Bounds on the spin states of a ligand-bridged chain of ions of spin 1/2, 3/2 and 1/2, with a hole

The cluster has seven orbitals and eight electrons, with model parameters in eV:
- ions A and C: orbital d₁ at ε = −5; U = 8
- ligands L and M: orbital p at ε = −4; U = 4
- ion B: orbitals d₁, d₂ and d₃ at ε = −17; U = 8, J = 1
Each atom has Σ εᵢnᵢ + U Σ nᵢ↑nᵢ↓, plus Kanamori's (U − 5J/2)nᵢnⱼ − 2J Sᵢ·Sⱼ + J(c†ᵢ↑c†ᵢ↓cⱼ↓cⱼ↑ + h.c.) for each pair of its orbitals. The hopping −t Σσ (c†ᵢσ cⱼσ + h.c.) has t = 0.8 for A(d₁)–L(p), B(d₁)–L(p), B(d₁)–M(p) and C(d₁)–M(p).

E(S) is this finite model's lowest energy with total spin S, measured from −54 eV, the rounded minimum without hopping. Which spin is lowest, and how much of the Hilbert space does a proof need?

Bounds are rounded outwards (lower ones down, upper ones up, after a tiny safety margin that can shift even round values). Differences and percentages come from the printed numbers.

Write n(s) for an atom with n electrons and spin s. The atomic multiplets used below are
- A and C: 0(0) at 0; 1(1/2) at −5; 2(0) at −2
- L and M: 0(0) at 0; 1(1/2) at −4; 2(0) at −4
- B: 2(1) at −29; 3(3/2) at −36; 3(1/2) at −33; 4(1) at −33; 4(0) at −31

Sort the states of spin S into classes by the multiplet on each atom, merging classes that differ by a symmetry of the bond pattern. If a state's parts have lengths xₖ, then ⟨H⟩ ≥ Σ fₖxₖ² − 2Σ τₖₗxₖxₗ, where fₖ is class k's atomic energy and τₖₗ, for l < k, is the norm of the hopping between two classes. So this comparison matrix's lowest eigenvalue bounds E(S) from below. H also conserves the parity of the electron count in each of {A(d₁), L(p), B(d₁), M(p), C(d₁)}, B(d₂) and B(d₃), so each parity sector can have its own matrix, and E(S) is at least the least of their bounds. Numerically a lowest state lies in (even, odd, odd) for S = 1 and 3. There the matrix has 44 classes for S = 1 and three classes for S = 3, of which the table lists the main ones.

class | A L B M C | f | τ to earlier rows, S = 1 | τ to earlier rows, S = 3 | x² at the bound, S = 1 | true weight
1 | 1(1/2) 2(0) 3(3/2) 1(1/2) 1(1/2) | 0 | – | – | 0.714 | 0.786
2 | 1(1/2) 1(1/2) 4(1) 1(1/2) 1(1/2) | 3 | 1.13 to 1 | 1.13 to 1 | 0.102 | 0.075
3 | 1(1/2) 2(0) 3(1/2) 1(1/2) 1(1/2) | 3 | 1.13 to 2 | no such state | 0.032 | 0.006
4 | 2(0) 1(1/2) 3(3/2) 1(1/2) 1(1/2) | 3 | 0.800 to 1 | 0.800 to 1 | 0.044 | 0.049
5 | 1(1/2) 1(1/2) 4(0) 1(1/2) 1(1/2) | 5 | 1.13 to 3 | no such state | 0.001 | <10⁻⁵
6 | 1(1/2) 2(0) 3(3/2) 2(0) 0(0) | 5 | 1.13 to 1 | no such state | 0.028 | 0.030
7 | 2(0) 1(1/2) 3(1/2) 1(1/2) 1(1/2) | 6 | 0.800 to 3 | no such state | 0.002 | 0.0004
8 | 1(1/2) 2(0) 2(1) 2(0) 1(1/2) | 7 | 1.31 to 1, 0.924 to 3 | no such state | 0.025 | 0.014
9 | 1(1/2) 2(0) 4(1) 0(0) 1(1/2) | 7 | 0.924 to 1, 0.653 to 3 | no such state | 0.013 | 0.008
10 | 2(0) 0(0) 3(3/2) 2(0) 1(1/2) | 7 | 1.13 to 1 | no such state | 0.017 | 0.017
11 | 1(1/2) 1(1/2) 4(1) 2(0) 0(0) | 8 | 1.60 to 2, 0.800 to 6 | no such state | 0.005 | 0.004
12 | 2(0) 1(1/2) 3(3/2) 2(0) 0(0) | 8 | 1.13 to 4, 0.800 to 6 | no such state | 0.002 | 0.002
13 | 2(0) 0(0) 4(1) 1(1/2) 1(1/2) | 10 | 1.60 to 2, 0.924 to 4, 0.653 to 7, 0.800 to 10 | no such state | 0.006 | 0.005
14 | 2(0) 1(1/2) 2(1) 2(0) 1(1/2) | 10 | 0.924 to 4, 0.653 to 7, 1.13 to 8, 0.800 to 10 | no such state | 0.002 | 0.001
the rest | … | … | … | … | 0.007 | 0.003

With their entries unrounded, the whole matrices' lowest eigenvalues are at least −1.390 and −0.543. Next, keep all states below a cut in f. Alone they give an upper bound. Keeping their coupling to the rest, whose own block is replaced by floors from its comparison matrix, gives a lower bound. For S = 1 the cuts keep 6, 95, 221 and 504 of 588 states. The last row is a verified diagonalization, and the others took 3.0 s in all.

method | E(0) | E(1) | E(2) | E(3)
classes by charge alone | ≥ −1.494 | ≥ −1.601 | ≥ −1.530 | ≥ −0.543
classes by multiplet | ≥ −1.013 | ≥ −1.490 | ≥ −1.355 | ≥ −0.543
classes by multiplet and parity | ≥ −0.902 | ≥ −1.390 | ≥ −1.308 | ≥ −0.543
cut at 1 eV | [−0.902, 0.001] | [−1.390, 0.001] | [−1.308, 0.001] | [−0.543, 0.001]
cut at 6 eV | [−0.902, −0.442] | [−1.249, −0.706] | [−1.114, −0.656] | [−0.543, −0.542]
cut at 10 eV | [−0.830, −0.778] | [−1.092, −1.003] | [−1.045, −0.994] | [−0.543, −0.542]
cut at 16 eV | [−0.823, −0.822] | [−1.079, −1.077] | [−1.042, −1.041] | [−0.543, −0.542]
all states | [−0.8226, −0.8225] | [−1.0788, −1.0787] | [−1.0417, −1.0416] | [−0.5421, −0.5420]

For S = 1 the multiplet bound in the sector shown misses the last row's upper end by 0.3113 eV, or 29% of |E(1)|, which measures the gain from hopping. Making the true state's couplings between classes all negative changes nothing, so the slack comes from its parts not attaining the norms and floors. The ground state is a triplet, and the quintet is 37.0 to 37.2 meV higher. Given its upper bound, the rows down to the cut at 10 eV already exclude the other spins shown.

With every hopping scaled, the bound by multiplet and parity and a numerical eigenvector give these brackets.

factor | E(0) | E(1) | E(2) | E(3) | width/|E(1)|
0.25 | [−0.05408, −0.05379] | [−0.091, −0.071] | [−0.090, −0.070] | [−0.03949, −0.03948] | 28%
0.5 | [−0.2178, −0.2131] | [−0.358, −0.282] | [−0.352, −0.277] | [−0.15228, −0.15227] | 27%
1.5 | [−2.137, −1.757] | [−2.964, −2.269] | [−2.657, −2.146] | [−1.06321, −1.06320] | 31%
2 | [−3.857, −2.935] | [−4.892, −3.738] | [−4.231, −3.465] | [−1.65120, −1.65119] | 31%